A spin glass with local fields on the triangular lattice, repeating every 9 sites

The infinite triangular lattice consists of the integer points (x, y), with metric R² = x² + xy + y². Spins σ = ±1 have H = −Σ J σσ′ − Σ η σ, with bonds on the pairs at R² = 1. The couplings have periods (3,0) and (0,3). Counting x from 0 along each row, the rows y = 0 to 2 of a cell are abc, def, ghi. Two letters name a bond, which may cross into the next cell. Unless listed, J = 1 and η = 0.

Sample 1: J = −1 on ad, af, bd, dg, ef; η = −1 on c; η = −2 on b; η = 2 on a.
Sample 2: J = −1 on ad, bd, gh; η = −2 on b; η = 2 on e.
Sample 3: J = −1 on bd, de; η = −1 on d; η = 1 on e; η = −2 on g.
Sample 4: J = −1 on ag, be, eh, fh; η = −2 on b; η = 2 on e, h.

Bound each sample's ground-state energy per cell, E₀, over all configurations of the infinite lattice.

Per cell, E = −S + 2W, where S is the sum of the strengths |J| and |η|, and W is that sum over the broken (positive) terms. A loop with a negative product of J, or a path [a…b] with a negative product of J and its two end fields, must break one of these terms. If such loops and paths are weighted so that those through each term add to at most its strength, their total weight is at most W. Those tried here repeat no letter, paths have at most 6 terms, and loops must close in the infinite lattice.

Sample 1 has S = 32. Its shortest candidates have 3 terms ([ab], [ac], acf, bde, cef, deg, dgi, efh), and the best weights give W ≥ 5. Breaking ab, ac, bd, dg, ef in every cell would pay for these, but gives afcg no break. Allowing up to 4, 5 terms (23, 73 candidates) gives 6, 7.
The certificate puts weight 1 on bde, dgi, [ab], [ahb], adfcg, acehf, efihg. So E₀ ≥ −32 + 2·7 = −18.
Setting σ = +1 only on d breaks af, de, df, di, ef, a (a single letter is a field), so W = 7 and E₀ = −18. The shortest loops and paths proved 71% of W. A ground state can break terms with spare strength only at zero density, and here these are bc, bi, ci, c.

Sample 2 has S = 31. Its shortest candidates have 3 terms ([be], adf, agh, bde, egh), and the best weights give W ≥ 3. Breaking ad, be, gh in every cell would pay for these, but gives abdf no break. Allowing up to 4 terms (17 candidates) gives 5.
The certificate puts weight 1 on adf, agh, bde, [bhe], [bce]. So E₀ ≥ −31 + 2·5 = −21.
Setting σ = +1 on the whole cell breaks ad, bd, gh, b, so W = 5 and E₀ = −21. The shortest loops and paths proved 60% of W. Strength is spare on ab, ac, bi, cf, cg, ci, dg, di, ef, eg, fh, fi, gi, hi.

Sample 3 has S = 31. Its shortest candidates have 3 terms ([eg], abd, deg), and the best weights give W ≥ 2. Breaking ab, eg in every cell would pay for these, but gives adbh no break. Allowing up to 4 terms (14 candidates) gives 3.
The certificate puts weight 1 on abd, deg, [ecg]. So E₀ ≥ −31 + 2·3 = −25.
Setting σ = −1 on the whole cell breaks bd, de, e, so W = 3 and E₀ = −25. The shortest loops and paths proved 67% of W. Strength is spare on ac, af, ag, ah, bc, be, bh, bi, cf, ci, df, di, ef, eh, fh, fi, gh, gi, hi, d, g.

Sample 4 has S = 33. Its shortest candidates have 3 terms ([bh], [eh], acg, agh, bce, bde, egh, fhi), and the best weights give W ≥ 5. Breaking ag, be, bh, eh, fh in every cell would pay for these, but gives [bih] no break. Allowing up to 4 terms (27 candidates) gives 6.
The certificate puts weight 1 on acg, bde, egh, fhi, [bh], [bce]. So E₀ ≥ −33 + 2·6 = −21.
Setting σ = +1 on the whole cell breaks ag, be, eh, fh, b, so W = 6 and E₀ = −21. The shortest loops and paths proved 83% of W. Strength is spare on ab, ad, af, ah, bi, cf, ci, df, dg, di, ef, gi, e, h.

All this took 0.1 s.